A one-dimensional mixture of three Bose gases with contact repulsion

Spinless particles fill an infinite line, with ħ = 1, total density 1 and pair potentials λc δ(x − x′). We bound the ground-state energy per particle, E, at λ = 0.02, 0.1, 1 and 5.

Species | Density | Mass | c with A | c with B | c with C
A (boson) | 0.5 | 1 | 2 | 2 | 2
B (boson) | 0.2 | 2 | 2 | 6 | 5
C (boson) | 0.3 | 4 | 2 | 5 | 5

Bounds on E and e(γ) are rounded outwards (lower ones down, upper ones up). Gaps come from the printed numbers.

A Lieb–Liniger gas of density n, inverse mass μ and coupling g has the energy density μn³e(γ)/2, with γ = g/(μn). Here e rises from γ at weak coupling to π²/3, and is enclosed from its integral equation, at the unrounded γ. The lowest state of any symmetry is bosonic, so this is a lower bound for any set of species that share μ and g. Split H into such pieces, where the μ's of those that hold a species add to at most its 1/mass, and the g's of those that hold a pair to at most its λc. The pieces' energies add to a lower bound.

λ | Piece | n | μ | g | γ | e(γ) ≥ | Energy
0.02 | ABC | 1 | 0.15 | 0.04 | 0.267 | 0.2128 | 0.015960
0.02 | BC | 0.5 | 0.096 | 0.06 | 1.25 | 0.7557 | 0.004534
0.02 | B | 0.2 | 0.254 | 0.02 | 0.394 | 0.2988 | 0.000304
So E ≥ 0.02079.
0.1 | ABC | 1 | 0.17 | 0.2 | 1.18 | 0.7226 | 0.06142
0.1 | BC | 0.5 | 0.075 | 0.3 | 8.00 | 2.146 | 0.01006
0.1 | B | 0.2 | 0.255 | 0.1 | 1.96 | 1.036 | 0.00106
So E ≥ 0.0725.
1 | ABC | 1 | 0.25 | 1.4 | 5.60 | 1.862 | 0.2328
1 | AB | 0.7 | 0.25 | 0.44 | 2.51 | 1.216 | 0.0521
1 | A | 0.5 | 0.5 | 0.16 | 0.640 | 0.4488 | 0.0140
So E ≥ 0.298. Unused coupling: AB 0.16, AC 0.6, BB 4.16, BC 3.6, CC 3.6.
5 | ABC | 1 | 0.25 | 5.4 | 21.6 | 2.760 | 0.3450
5 | AB | 0.7 | 0.25 | 2.4 | 13.7 | 2.518 | 0.1080
5 | A | 0.5 | 0.5 | 2.2 | 8.80 | 2.218 | 0.0693
So E ≥ 0.522. Unused coupling: AB 2.2, AC 4.6, BB 22.2, BC 19.6, CC 19.6.

From above, a group of species shares one Lieb–Liniger wavefunction, with μ averaged over its particles and g over its pairs. Groups that overlap are independent, and add the mean field λc n n′ for each two of their species. Separate domains divide the line; n is then the density inside one, and its energy is weighted by its share.

λ | Group | Domain (share) | n | μ | g | γ | e(γ) ≤ | Energy
0.02 | A | 1 (1) | 0.5 | 1 | 0.04 | 0.0800 | 0.07082 | 0.004426
0.02 | BC | 1 (1) | 0.5 | 0.35 | 0.1032 | 0.590 | 0.4198 | 0.009183
Mean field adds 0.010000, so E ≤ 0.02361.
0.1 | A | 1 (1) | 0.5 | 1 | 0.2 | 0.400 | 0.3030 | 0.01894
0.1 | BC | 1 (1) | 0.5 | 0.35 | 0.516 | 2.95 | 1.339 | 0.02929
Mean field adds 0.05000, so E ≤ 0.0983.
1 | A | 1 (0.49) | 50/49 | 1 | 2 | 1.96 | 1.0364 | 0.2698
1 | B | 2 (0.23) | 20/23 | 0.5 | 6 | 13.8 | 2.5226 | 0.0954
1 | C | 3 (0.28) | 15/14 | 0.25 | 5 | 18.7 | 2.6903 | 0.1158
So E ≤ 0.481.
5 | A | 1 (0.56) | 25/28 | 1 | 10 | 11.2 | 2.390 | 0.4763
5 | B | 2 (0.2) | 1 | 0.5 | 30 | 60.0 | 3.082 | 0.1541
5 | C | 3 (0.24) | 1.25 | 0.25 | 25 | 80.0 | 3.132 | 0.1835
So E ≤ 0.814.

Method | λ = 0.02 | λ = 0.1 | λ = 1 | λ = 5
E ≥, pieces of one species (0.03 s per λ) | 0.00856 | 0.0295 | 0.115 | 0.187
E ≥, pieces of up to two species (0.06 s) | 0.01616 | 0.0559 | 0.228 | 0.426
E ≥, pieces of up to three species (0.06 s) | 0.02079 | 0.0725 | 0.298 | 0.522
E ≤, all independent | 0.02457 | 0.1096 | 0.916 | 4.188
E ≤, one group | 0.02465 | 0.1052 | 0.544 | 0.925
E ≤, all apart | 0.02863 | 0.1121 | 0.481 | 0.814
E ≤, best grouping | 0.02361 | 0.0983 | 0.481 | 0.814
best gap/upper bound | 12% | 26% | 38% | 36%